A one-dimensional cluster A₂B₂C with contact forces

The real line holds two bosons A of mass 9, two bosons B of mass 2 and a fixed centre C. H = Σpᵢ²/2mᵢ + Σgᵢⱼδ(xᵢ − xⱼ) over ten pairs (ħ = 1), where g(AA) = −2, g(AB) = −4, g(AC) = −3, g(BB) = −2 and g(BC) = −3. Is A₂B₂C stable, and where is the bottom E of its spectrum?

Decimal bounds, including those on the margin of stability, are rounded outwards (lower ones down, upper ones up). Percentages come from the printed bounds.

A pair of reduced mass μ has the cusp exp(−κ|x|), with κ = −μg: κ(AA) = 2 × 9/2 = 9, κ(AB) = 4 × 18/11 = 72/11, κ(AC) = 3 × 9 = 27, κ(BB) = 2 × 1 = 2 and κ(BC) = 3 × 2 = 6. So A₂ is bound at −½ × 9 × 2 = −9, AB is bound at −½ × 72/11 × 4 = −144/11, AC is bound at −½ × 27 × 3 = −81/2, B₂ is bound at −½ × 2 × 2 = −2 and BC is bound at −½ × 6 × 3 = −9.

Share each particle's kinetic energy equally among its attractive pairs (four for A, four for B), which then have reduced masses μ(AA) = 18, μ(AB) = 72/11, μ(AC) = 36, μ(BB) = 4 and μ(BC) = 8. That gives E ≥ −Σμg²/2 = −7144/11 ≥ −649.4546.

Barta: E is at least the least Hψ/ψ of any positive ψ. The product ψ of the ten cusps cancels every δ, and decays in each gap at the rate a = Σκ of the pairs spanning it. With vᵢ = −∂ᵢ ln ψ/mᵢ, the 16 orderings up to reflection have
ordering | a | v | Hψ/ψ = −Σ½mv² | probability
AABBC | 540/11, 882/11, 826/11, 66 | −60/11, −38/11, 28/11, 50/11, 0 | −2362/11 | 0.0141
AABCB | 540/11, 882/11, 826/11, 232/11 | −60/11, −38/11, 28/11, 0, 116/11 | −3358/11 | 0.0441
AACBB | 540/11, 882/11, 420/11, 232/11 | −60/11, −38/11, 0, 94/11, 116/11 | −4090/11 | 0.0868
ABABC | 540/11, 628/11, 826/11, 66 | −60/11, −4, −2, 50/11, 0 | −2074/11 | 0.0198
ABACB | 540/11, 628/11, 826/11, 232/11 | −60/11, −4, −2, 0, 116/11 | −3070/11 | 0.0620
ABBAC | 540/11, 628/11, 672/11, 66 | −60/11, −4, −2, −6/11, 0 | −18782/121 | 0.0244
ABBCA | 540/11, 628/11, 672/11, 540/11 | −60/11, −4, −2, 0, 60/11 | −34820/121 | 0.0327
ABCAB | 540/11, 628/11, 628/11, 232/11 | −60/11, −4, 0, 4, 116/11 | −3664/11 | 0.0816
ABCBA | 540/11, 628/11, 628/11, 540/11 | −60/11, −4, 0, 4, 60/11 | −36272/121 | 0.0175
ACABB | 540/11, 672/11, 420/11, 232/11 | −60/11, 0, 28/11, 94/11, 116/11 | −3820/11 | 0.1140
ACBAB | 540/11, 672/11, 628/11, 232/11 | −60/11, 0, 2, 4, 116/11 | −3532/11 | 0.0762
BAABC | 232/11, 628/11, 826/11, 66 | −116/11, −4, −2, 50/11, 0 | −26846/121 | 0.0461
BAACB | 232/11, 628/11, 826/11, 232/11 | −116/11, −4, −2, 0, 116/11 | −37802/121 | 0.1443
BABAC | 232/11, 628/11, 672/11, 66 | −116/11, −4, −2, −6/11, 0 | −2074/11 | 0.0567
BACAB | 232/11, 628/11, 628/11, 232/11 | −116/11, −4, 0, 4, 116/11 | −44336/121 | 0.0949
BBAAC | 232/11, 420/11, 672/11, 66 | −116/11, −94/11, −28/11, −6/11, 0 | −2362/11 | 0.0848
The least value, in AACBB, proves E ≥ −4090/11 ≥ −371.8182. The probabilities go as 1/Πa, halved for ABCBA and BACAB with no separate mirror image, and averaging with their unrounded values gives E ≤ −298.4687.

The v need not be a gradient. Squaring ∂ᵢ + mᵢvᵢ proves E ≥ −max Σ½mv² whenever the separation speeds of two neighbours, before and after their exchange, add up to at least −2g: 4 for AA, 8 for AB, 6 for AC, 4 for BB and 6 for BC. The centre C keeps v = 0. The optimum rounds to this, with v reversed and negated in mirror images.
ordering | v | Σ½mv²
AABBC | −6.69, −4.69, 0.5, 2.5, 0 | 306.8849
AABCB | −5.98, −3.98, 1.36, 0, 8.5 | 306.3032
AACBB | −5.16, −3.16, 0, 7.36, 9.36 | 306.5296
ABABC | −7.13, −5.72, −2.91, 2.66, 0 | 306.6665
ABACB | −6.41, −4.93, −2.27, 0, 8.66 | 307.385
ABBAC | −7.42, −5.86, −3.86, −1.43, 0 | 306.19505
ABBCA | −6.45, −4.45, −2.45, 0, 4.57 | 306.9983
ABCAB | −5.52, −3.66, 0, 3.73, 9.69 | 307.01655
ABCBA | −5.59, −3.55, 0, 3.55, 5.59 | 306.4379
ACABB | −4.39, 0, 2.84, 8.54, 10.54 | 307.04285
ACBAB | −4.48, 0, 2.34, 4.64, 10.64 | 305.8852
BAABC | −11.71, −5.12, −3.12, 2.63, 0 | 305.8106
BAACB | −10.92, −4.4, −2.4, 0, 8.63 | 306.7633
BABAC | −12, −5.56, −3.77, −1.52, 0 | 307.7209
BACAB | −9.74, −3.6, 0, 3.6, 9.74 | 306.3752
BBAAC | −11.82, −9.82, −3.61, −1.61, 0 | 306.4537
In BAACB, for instance, BA has 6.52 + 1.48 = 8 with ABACB, AA has 2 × 2 = 4, AC has 2.4 + 3.6 = 6 with BACAB and CB has 8.63 − 2.63 = 6 with BAABC. Hence E ≥ −307.7209.

For an upper bound, let the rate in a gap depend freely on the two groups that it separates: a = 48.9 for A–AB₂C, 20 for B–A₂BC, 76.5 for C–A₂B₂, 82 for A₂–B₂C, 57.8 for AB–ABC, 63.8 for AC–AB₂, 36.8 for B₂–A₂C and 80.6 for BC–A₂B.
ordering | probability | v | Σ½mv² | contacts Σga
AABBC | 0.0113 | −163/30, −331/90, 0.7, 2.05, 0 | 198.4 | −97.8 − 328 − 161.2 − 229.5 = −816.5
AABCB | 0.0432 | −163/30, −331/90, 0.7, 0, 10 | 294.2 | −97.8 − 328 − 241.8 − 60 = −727.6
AACBB | 0.0945 | −163/30, −331/90, 0, 8.4, 10 | 364.3 | −97.8 − 246 − 110.4 − 40 = −494.2
ABABC | 0.0160 | −163/30, −4.45, −38/15, 2.05, 0 | 185.7 | −195.6 − 231.2 − 322.4 − 229.5 = −978.7
ABACB | 0.0612 | −163/30, −4.45, −38/15, 0, 10 | 281.5 | −195.6 − 231.2 − 241.8 − 60 = −728.6
ABBAC | 0.0202 | −163/30, −4.45, −3, −127/90, 0 | 170.6 | −195.6 − 115.6 − 255.2 − 229.5 = −795.9
ABBCA | 0.0316 | −163/30, −4.45, −3, 0, 163/30 | 294.5 | −195.6 − 115.6 − 191.4 − 146.7 = −649.3
ABCAB | 0.0854 | −163/30, −4.45, 0, 4.2, 10 | 332.0 | −195.6 − 173.4 − 173.4 − 80 = −622.4
ABCBA | 0.0175 | −163/30, −4.45, 0, 4.45, 163/30 | 305.3 | −195.6 − 173.4 − 173.4 − 195.6 = −738
ACABB | 0.1215 | −163/30, 0, 3, 8.4, 10 | 343.9 | −146.7 − 191.4 − 147.2 − 40 = −525.3
ACBAB | 0.0773 | −163/30, 0, 3, 4.2, 10 | 321.2 | −146.7 − 191.4 − 231.2 − 80 = −649.3
BAABC | 0.0391 | −10, −4.2, −38/15, 2.05, 0 | 212.5 | −80 − 115.6 − 322.4 − 229.5 = −747.5
BAACB | 0.1497 | −10, −4.2, −38/15, 0, 10 | 308.3 | −80 − 115.6 − 241.8 − 60 = −497.4
BABAC | 0.0494 | −10, −4.2, −3, −127/90, 0 | 197.3 | −80 − 231.2 − 255.2 − 229.5 = −795.9
BACAB | 0.1044 | −10, −4.2, 0, 4.2, 10 | 358.8 | −80 − 173.4 − 173.4 − 80 = −506.8
BBAAC | 0.0777 | −10, −8.4, −3, −127/90, 0 | 220.0 | −40 − 147.2 − 127.6 − 229.5 = −544.3
The unrounded entries give E ≤ −301.1245, and sums of 3, 8 and 24 such functions, with identical particles told apart and then symmetrized, give −302.0637, −303.0587 and −303.7125 (2.8 s).

Against E ≤ −303.7125, relative gaps are 114% for shared kinetic energy, 22% for Barta and 0.98% for the unrounded v, whose bound is −306.6774 (20 ms). Uncertified, the optimum's multipliers (and the trial state) give probability 0.153 (0.150) to BAACB, 0.134 (0.127) to ACABB and 0.122 (0.111) to BACAB, the trial state's three likeliest orderings, while ⟨δ⟩ is 23.88 (23.49) for AA, 14.67 (14.40) for AB, 36.03 (35.93) for AC, 10.04 (9.86) for BB and 15.77 (15.55) for BC.

The same bound on the fragments gives thresholds of at least −200.5599 for B + A₂BC, at least −133.9611 for A + AB₂C, at least −116.7960 for B₂ + A₂C, at least −104.0752 for C + A₂B₂, at least −93.3588 for AB + ABC, at least −75.0140 for AC + AB₂, at least −58.0001 for BC + A₂B and at least −34.5103 for A₂ + B₂C. So A₂B₂C is stable, by at least 103.1526, or about 34% of |E|.